Weighted clusters for the transverse-field Ising ferromagnet on a bond-depleted simple cubic lattice, J = (−1, −0.8, −0.6), h = 3

Spins 1/2 with Pauli matrices X, Y, Z sit on an infinite simple cubic lattice with 1/6 of its bonds removed. Its 3D cell has eight sites (A1, A2, B1 to B4, C1, C2), and C1(0,0,1) is C1 shifted by (0,0,1) cells. Each cell's 20 bonds form three symmetry classes:
class 1, J₁ = −1: B1–C1, B1–C1(0,0,1), B2–C1, B2–C1(0,1,0), B3–C2, B3–C2(0,−1,0), B4–C2, B4–C2(0,0,−1) (making sheets)
class 2, J₂ = −0.8: A1–B1, A1–B1(0,1,0), A1–B2, A1–B2(0,0,1), A2–B3, A2–B3(0,0,−1), A2–B4, A2–B4(0,−1,0) (making sheets)
class 3, J₃ = −0.6: A1–B3, A1–B4(−1,0,0), A2–B1(1,0,0), A2–B2 (making three-site paths)
H = Σ J ZᵢZⱼ − h Σ Xᵢ counts each bond once, with h = 3. Bound the ground-state energy per site, e.

Bounds are rounded outwards (lower ones down, upper ones up), and a tiny safety margin can shift even round values. Gaps and percentages come from the printed numbers.

Let z₁, z₂, z₃ be the means of ⟨ZZ⟩ over each class and x(A), x(B), x(C) those of ⟨X⟩ over each letter's sites. Then e = −z₁ − 0.8 z₂ − 0.3 z₃ − 0.75 x(A) − 1.5 x(B) − 0.75 x(C). A site's X term anticommutes with its half of its bonds, of norm 2.2 at an A site, 2.1 at a B site and 2 at a C site. Their squares add, so e ≥ −(1/4)√(3² + 2.2²) − (1/2)√(3² + 2.1²) − (1/4)√(3² + 2²) ≥ −3.6625.

Any state bounds e from above. These repeat a unit along the given cell vectors, perhaps with commuting or disjoint gates on top, so that interval arithmetic can evaluate them on the infinite lattice.
optimized unit | repeated by | e ≤
eight unentangled spins | (1,0,0) (0,1,0) (0,0,1) | −3.1720
eight spins with 20 commuting gates exp(−iθSᶻSᶻ), one a bond, in local axes | (1,0,0) (0,1,0) (0,0,1) | −3.2088
one 16-site cluster | (1,0,0) (1,−1,1) (0,1,1) | −3.1942
one 16-site cluster joined by four 4-site gates | (1,0,0) (1,−1,1) (0,1,1) | −3.2096

For Anderson's cluster bound, spread one cell's total couplings, −8 for z₁, −6.4 for z₂, −2.4 for z₃, −6 for x(A), −12 for x(B) and −6 for x(C), over the matching terms in a cluster, to make an operator W. Averaged over its symmetry copies, ⟨W⟩ = 8e in the ground state, so e ≥ λ/8 for its lowest eigenvalue λ. The weights can be tuned, and other terms added with weights that cancel over equivalent places, since neither changes that average. These are five of 37 clusters tried with tuned weights, each the best trade-off of bound and simplicity in its size range, except IV, picked as a weaker contrast:
I, B1 with its five neighbours: B1, A2(−1,0,0), A1, A1(0,−1,0), C1, C1(0,0,1)
II, B1 with its five neighbours and two further sites: B1, A2(−1,0,0), C1, A1, A1(0,−1,0), C1(0,0,1), B2, B2(0,−1,0)
III, B1 with its five neighbours and five further sites: B1, A2(−1,0,0), B2(−1,0,0), A1, A1(0,−1,0), C1, C1(0,0,1), B2, B2(0,−1,0), B2(0,0,1), B2(0,−1,1)
IV, C1 with its four neighbours and six further sites: C1, B1, B2, B1(0,0,−1), B2(0,−1,0), A2, A2(−1,0,0), A2(0,−1,0), A2(−1,0,−1), B4(0,−1,0), B3(−1,0,−1)
V, a class-1 bond with its seven neighbours and four further sites: B1, C1, A2(−1,0,0), B1(0,0,−1), C1(0,0,1), A1, A1(0,−1,0), B2, B2(0,−1,0), B4(−1,0,0), B4(−1,−1,0), B2(0,0,1), B2(0,−1,1)

The table has certified lower bounds on e, with the number of free weights in brackets. The gap is from a row's best bound to the best trial state's energy, relative to that energy's magnitude, 3.2096.
cluster | sites | bonds by class | equal weights | tuned weights | added pair terms | added three-site terms | gap | seconds
I | 6 | 2+2+1 | −3.3274 | −3.3258 (1) | none free | none free | 3.6% | 0.3
II | 8 | 4+4+1 | −3.3778 | −3.2900 (6) | −3.2861 (18) | −3.2860 (61) | 2.4% | 1
III | 11 | 6+6+2 | −3.3501 | −3.2687 (6) | −3.2679 (12) | −3.2678 (25) | 1.8% | 3
IV | 11 | 4+4+4 | −3.3604 | −3.3491 (1) | none free | none free | 4.3% | 0.9
V | 13 | 7+8+3 | −3.3189 | −3.2561 (14) | −3.2478 (72) | not run | 1.2% | 65
On V, tuned weights close 57% of the gap from −3.3189 and added pair terms 7.6%. The 8 sites of II beat the 11 of IV by 0.0631.

Number the sites of III from 1 to 11. Each row's terms share its weight evenly.
for | terms | equal weight | mean in a ground state of that W | tuned weight
z₁ | 1–6, 1–7 | −8/3 | 0.461 | −5.5
z₁ | 6–8, 6–9, 7–10, 7–11 | −16/3 | 0.394 | −2.5
z₂ | 1–4, 1–5 | −32/15 | 0.489 | −4.7
z₂ | 4–8, 4–10, 5–9, 5–11 | −64/15 | 0.403 | −1.7
z₃ | 1–2 | −1.2 | 0.393 | −2.1
z₃ | 2–3 | −1.2 | 0.313 | −0.3
x(A) | 2 | −2 | 0.875 | −1.5
x(A) | 4, 5 | −4 | 0.792 | −4.5
x(B) | 1 | −2 | 0.662 | −10
x(B) | 3 | −2 | 0.946 | 0
x(B) | 8, 9, 10, 11 | −8 | 0.855 | −2
x(C) | 6, 7 | −6 | 0.814 | −6
Equal weights let x(B) be 0.662 on site 1 but 0.946 on the equivalent site 3. Tuning gives these two terms the weights −10 and 0, and both means become 0.821 in a mixture of the tuned W's lowest states. With these rounded weights, interval Cholesky factorization proves W ≥ −26.1509, so e ≥ −3.2689. The table's −3.2687 comes from a separate certificate, with the weights tuned to seven decimals.

The best lower bound is the table's entry for V with added pair terms, whose certificate isn't printed. So −3.2478 ≤ e ≤ −3.2096, which is 0.0376 to 0.0758 below the unentangled state's −3.1720. Quantum Monte Carlo on 1152 sites at temperature 1/10 gives an uncertified −3.2140 ± 0.0010, 88% of the way from the lower bound to the upper.
uncertified mean | optimum of cluster V | best trial state | difference × coefficient in e
z₁ | 0.3718 | 0.4319 | −0.0601
z₂ | 0.3775 | 0.4440 | −0.0532
z₃ | 0.3638 | 0.4158 | −0.0156
x(A) | 0.8184 | 0.7505 | 0.0509
x(B) | 0.8213 | 0.7659 | 0.0831
x(C) | 0.8252 | 0.7813 | 0.0329
The last column adds up to 0.0380, which differs from cluster V's gap of 0.0382 as its optimum's means are only approximate.

Retuning cluster III, without added terms, at other values of h gives these bounds, beside some of its uncertified means:
h | e ≥ | x(A) | x(B) | x(C)
0 | −2.1001 | 0.00 | 0.00 | 0.00
1 | −2.2200 | 0.23 | 0.24 | 0.25
2 | −2.5908 | 0.50 | 0.51 | 0.53
4 | −4.1677 | 0.95 | 0.93 | 0.95
5 | −5.1251 | 0.98 | 0.96 | 0.97
7 | −7.0847 | 0.99 | 0.98 | 0.99
Used as a trial state at another h, the original ground state has energy e + (−0.25 x(A) − 0.5 x(B) − 0.25 x(C))(h − 3), which can't be below that row's bound. Since e ≤ −3.2096, h = 5 gives 0.25 x(A) + 0.5 x(B) + 0.25 x(C) ≤ (−5.1251 + 3.2096)/(−2) ≤ 0.958 and h = 2 gives 0.25 x(A) + 0.5 x(B) + 0.25 x(C) ≥ (−2.5908 + 3.2096)/1 ≥ 0.618.